A ground-state bootstrap for the three-spin Ising chain in a transverse field

Each site n ∈ ℤ has a spin ½, with Pauli matrices Xₙ, Yₙ, Zₙ, and

H = Σₙ [−XₙXₙ₊₁Xₙ₊₂ − 1.5 Zₙ].

Without a trial state, bound ⟨XₙXₙ₊₁Xₙ₊₂⟩ and the energy per site, e, in every translation-invariant ground state.

Bounds are rounded outwards (lower ones down, upper ones up). Widths and percentages come from the printed bounds.

A ground state is stationary and no local operator A can lower its energy, so ⟨[H, A]⟩ = 0 and ⟨A†[H, A]⟩ ≥ 0. Here

[H, Xₙ] = 2i(−1.5Yₙ),
[H, Yₙ] = 2i(1.5Xₙ − Xₙ₋₂Xₙ₋₁Zₙ − Xₙ₋₁ZₙXₙ₊₁ − ZₙXₙ₊₁Xₙ₊₂),
[H, Zₙ] = 2i(Xₙ₋₂Xₙ₋₁Yₙ + Xₙ₋₁YₙXₙ₊₁ + YₙXₙ₊₁Xₙ₊₂).

A semidefinite program over locally translation-invariant density matrices on four spins gives only ⟨XₙXₙ₊₁Xₙ₊₂⟩ ≥ −1. Each line adds one equation, or the real part of one inequality, rescaled and with its strings translated to the origin. It was picked for its gain and brevity, from up to 12 violated ones tried at that step. Its value at the previous optimum and the program's new bound follow. Any last steps that gained almost nothing are left out.
- A = X₁ + iY₁: ⟨Z₁ + X₁X₂X₃⟩ ≥ 1 (was −1.00), and now ⟨XₙXₙ₊₁Xₙ₊₂⟩ ≥ −0.001.
- A = X₁Y₂X₃: ⟨2Z₁ − 3X₁X₂X₃ + 3X₁Y₂Y₃ + 3Y₁Y₂X₃ + 2X₁Z₂X₄ + 2X₁Z₃X₄⟩ = 0 (was 2.00), and now ⟨XₙXₙ₊₁Xₙ₊₂⟩ ≥ 0.052.
- A = X₁ + 2iY₁ + X₁Z₂: ⟨3Z₁ + 3Z₁Z₂ + 15X₁X₂X₃ + 4X₁Y₂Y₃ + 4Y₁Y₂X₃⟩ ≥ 6 (was 5.52), and now ⟨XₙXₙ₊₁Xₙ₊₂⟩ ≥ 0.070.
- A = X₂ + Z₁X₂ + 2iZ₁Y₂: ⟨3Z₁ + 3Z₁Z₂ + 11X₁X₂X₃ − 4X₁X₂X₃Z₄⟩ ≥ 6 (was 5.79), and now ⟨XₙXₙ₊₁Xₙ₊₂⟩ ≥ 0.074.

Starting afresh from ⟨XₙXₙ₊₁Xₙ₊₂⟩ ≤ 1:
- A = 2X₁ + iY₁: ⟨5Z₁ + 2X₁X₂X₃⟩ ≥ 4 (was 2.00), and now ⟨XₙXₙ₊₁Xₙ₊₂⟩ ≤ 0.758.
- A = X₁Y₂X₃: ⟨2Z₁ − 3X₁X₂X₃ + 3X₁Y₂Y₃ + 3Y₁Y₂X₃ + 2X₁Z₂X₄ + 2X₁Z₃X₄⟩ = 0 (was −1.69), and now ⟨XₙXₙ₊₁Xₙ₊₂⟩ ≤ 0.683.

Starting afresh from e ≤ 1.651:
- A = 2X₁X₂ + 2iY₁X₂ − Y₁Y₂: ⟨39Z₁ − 18Z₁Z₂ + 14X₁X₂X₃ − 4X₁X₂X₃Z₄⟩ ≥ 18 (was −55.48), and now e ≤ 0.037.
- A = 2X₁ + iY₁ + iY₁Z₂: ⟨3Z₁ + 3Z₁Z₂ + 5X₁X₂X₃ + 2X₁X₂X₃Z₄⟩ ≥ 6 (was −3.60), and now e ≤ −1.203.
- A = 2X₁ + iY₁: ⟨5Z₁ + 2X₁X₂X₃⟩ ≥ 4 (was 3.13), and now e ≤ −1.286.

The state may be averaged over complex conjugation and over the Pauli strings that commute with H, which settles many equations. With the remaining ones that fit the window (for single strings A within it), and the inequalities of all A on k adjacent spins, the bounds are as follows. Widths are those of e, relative to the estimate |e| ≈ 1.61753 from the trial state below.

spins | k | equations | ⟨XₙXₙ₊₁Xₙ₊₂⟩ | e | width / |e| | time
3 | 1 | 0 | −0.001 to 0.895 | −1.803 to −1.414 | 24% | 0.07 s
4 | 2 | 1 | 0.096 to 0.615 | −1.651 to −1.477 | 11% | 0.1 s
5 | 3 | 5 | 0.183 to 0.490 | −1.636 to −1.549 | 5.4% | 0.3 s
6 | 4 | 32 | 0.222 to 0.323 | −1.636 to −1.604 | 2.0% | 6 s

A matrix-product state of bond dimension 32 has ⟨XₙXₙ₊₁Xₙ₊₂⟩ = 0.2503 and proves e ≤ −1.61753. On six spins:

conditions | ⟨XₙXₙ₊₁Xₙ₊₂⟩
equations only | −0.716 to 0.716
equations, k = 1 | 0.152 to 0.587
equations, k = 2 | 0.177 to 0.498
equations, k = 3 | 0.206 to 0.384
equations, k = 4 | 0.222 to 0.323
e ≤ −1.61753 only | 0.192 to 0.465
equations, k = 4, e ≤ −1.61753 | 0.244 to 0.323

The interval from commutators, of width 0.101, is 2.7 times narrower than the one from the trial energy, of width 0.273. On six spins positivity alone gives e ≥ −1.636, and commutators add nothing to these digits. Without a trial state, the best bounds are 0.222 ≤ ⟨XₙXₙ₊₁Xₙ₊₂⟩ ≤ 0.323 and −1.636 ≤ e ≤ −1.604. They come from the first table's row for six spins. The programs' certificates are not printed.